Six-state clock model on the three-layer fcc(100) film, with J₁, J₁′ and J₁″

The infinite three-layer fcc(100) film consists of the integer points (x, y, z) with x + y + z even and z = 0, 2 (type A) or 1 (type B), with metric R² = x² + y² + z². Each site has an angle φ that is a multiple of 60°, and H = Σ 2J cos(φᵢ − φⱼ), counting each pair once, with couplings labelled by symmetry class.

class | R² | example | pairs per site
1 | 2 | (0,0,0) to (1,0,1), A–B | 8/3
1′ | 2 | (0,0,0) to (1,1,0), A–A | 4/3
1″ | 2 | (1,0,1) to (0,1,1), B–B | 2/3

Bound the ground-state energy per site, E₀, for (J₁, J₁′, J₁″) = (−3, 1, 3), (1, 1, 1) and (−4, 4, −3).

With spatial averages C = ⟨2cos(φᵢ − φⱼ)⟩, the energy per site is E = (8/3)J₁C₁ + (4/3)J₁′C₁′ + (2/3)J₁″C₁″. An inequality that holds in every state of a small cluster can be averaged over all the cluster's symmetry images. That makes it a linear constraint on these moments in any configuration, periodic or not. Below, a, b, c, … are the values on a cluster's sites, in order, and brackets give the classes of their pairs. Each step adds a constraint that the last optimum violates, and minimizes E again. The steps were picked from a wider search, with the final certificate known.

For (−3, 1, 3), E = −8C₁ + (4/3)C₁′ + 2C₁″. Term by term, E ≥ −68/3 at the moments (C₁, C₁′, C₁″) = (2, −2, −2).
On the equilateral triangle a (0,0,0), b (1,0,1), c (0,1,1) [ab, ac in class 1; bc in 1″], with [ab] for 2cos(a − b), −3[ab] − 3[ac] + 2[bc] ≥ −8 in all 6³ states, so L₁ = 4 − 3C₁ + C₁″ ≥ 0. It was −4 at the last optimum; now linear programming gives E ≥ −44/3 at (2, −2, 2).
On the equilateral triangle a (0,0,0), b (1,1,0), c (1,0,1) [ac, bc in 1; ab in 1′], 2[ab] − [ac] − [bc] ≥ −4 in all 6³ states, so L₂ = 2 − C₁ + C₁′ ≥ 0. It was −2; now E ≥ −12 at (2, 0, 2).
On the sites of L₂, 2[ab] − 3[ac] − 3[bc] ≥ −8 in all 6³ states, so L₃ = 4 − 3C₁ + C₁′ ≥ 0. It was −2; now E ≥ −34/3 at (1, −1, −1).
On the regular tetrahedron a (0,0,0), b (1,1,0), c (1,0,1), d (0,1,1) [ac, ad, bc, bd in 1; ab in 1′; cd in 1″], 2[ab] − 3[ac] − 3[ad] − 3[bc] − 3[bd] + 4[cd] ≥ −12 in all 6⁴ states, so L₄ = 6 − 6C₁ + C₁′ + 2C₁″ ≥ 0. It was −3; now E ≥ −28/3 at (2, 2, 2).
The certificate is E + 28/3 = (4/3)L₄ + (2/3)(2 − C₁″), in which no term is negative. From above, a search of periodic cells suggests φ = 0° everywhere. Per cell 2cos(φᵢ − φⱼ) sums to 16 over 8, 8 over 4 and 4 over 2 pairs, which matches the optimum, so E₀ = −28/3.
Relative to the ordering energy (a uniformly random configuration’s energy minus this one’s), 28/3, the gap went 143%, 57%, 29%, 21%, 0, and dropping one constraint reopens it to 21% (L₄). For general couplings the multipliers are 4J₁′/3 on L₄, (−8J₁ − 24J₁′)/3 on (2 − C₁) and (8J₁′ − 2J₁″)/3 on (2 − C₁″). Varying J₁″ alone, the proof holds for J₁″ ≤ 4. Above 4 the structure is beaten by φ = 180° at (0,0,2); φ = 0° at (1,1,2); φ = 240° at (0,0,0), (1,0,1); otherwise φ = 60°, with periods (2,0,0), (0,2,0) (6-site cell), with moments (0, −2, −2).

For (1, 1, 1), E = (8/3)C₁ + (4/3)C₁′ + (2/3)C₁″. With L₁ to L₄, E ≥ −28/3 at (−2, −2, −2).
On the sites of L₂, 2[ab] + [ac] + [bc] ≥ −4 in all 6³ states, so L₅ = 2 + C₁ + C₁′ ≥ 0. It was −2; now E ≥ −20/3 at (−2, 0, −2).
On the sites of L₁, 3[ab] + 3[ac] + 2[bc] ≥ −8 in all 6³ states, so L₆ = 4 + 3C₁ + C₁″ ≥ 0. It was −4; now E ≥ −44/9 at (−2/3, −4/3, −2).
On the sites of L₁, [ab] + [ac] + 2[bc] ≥ −4 in all 6³ states, so L₇ = 2 + C₁ + C₁″ ≥ 0. It was −2/3; now E ≥ −14/3 at (−1, −1, −1).
On the sites of L₄, 2[ab] + 3[ac] + 3[ad] + 3[bc] + 3[bd] + 4[cd] ≥ −12 in all 6⁴ states, so L₈ = 6 + 6C₁ + C₁′ + 2C₁″ ≥ 0. It was −3; now E ≥ −4 at (0, −2, −2).
The certificate is E + 4 = (2/3)L₅ + (1/3)L₈ + (1/3)(2 + C₁′). Take φ = 180° at (0,0,2); φ = 0° at (1,1,2); φ = 240° at (0,0,0), (1,0,1); otherwise φ = 60°, with periods (2,0,0), (0,2,0) (6-site cell). Per cell 2cos(φᵢ − φⱼ) sums to 0 over 16, −16 over 8 and −8 over 4 pairs, which matches the optimum, so E₀ = −4.
Relative to the ordering energy, 4, the gap went 133%, 67%, 22%, 17%, 0, and dropping one constraint reopens it to 22% (L₅) or 17% (L₈). As C₁″ = −2 − 3L₅ + (1/2)L₈ + (5/2)(2 + C₁′), and C₁″ ≥ −2 always, any configuration within ε of E₀ has −2 ≤ C₁″ ≤ −2 + (15/2)ε.

For (−4, 4, −3), E = −(32/3)C₁ + (16/3)C₁′ − 2C₁″. With L₁ to L₈, E ≥ −20 at (1, −1, 2).
The certificate is E + 20 = (8/3)L₂ + (8/3)L₃ + 2(2 − C₁″). Take φ = 300° at (0,0,0), (0,0,2); φ = 240° at (1,0,1), (0,1,1); otherwise φ = 180°, with periods (2,0,0), (0,2,0) (6-site cell). Per cell 2cos(φᵢ − φⱼ) sums to 16 over 16, −8 over 8 and 8 over 4 pairs, which matches the optimum, so E₀ = −20.
Relative to the ordering energy, 20, dropping one constraint reopens the gap to 8.9% (L₂) or 16% (L₃). For general couplings the multipliers are (4J₁ + 6J₁′)/3 on L₂, (−4J₁ − 2J₁′)/3 on L₃ and −2J₁″/3 on (2 − C₁″). Varying J₁′ alone, the proof holds for 8/3 ≤ J₁′ ≤ 8. Below 8/3 the structure is beaten by φ = 0° everywhere, with moments (2, 2, 2).

The searches whose results were kept took 0.08 s.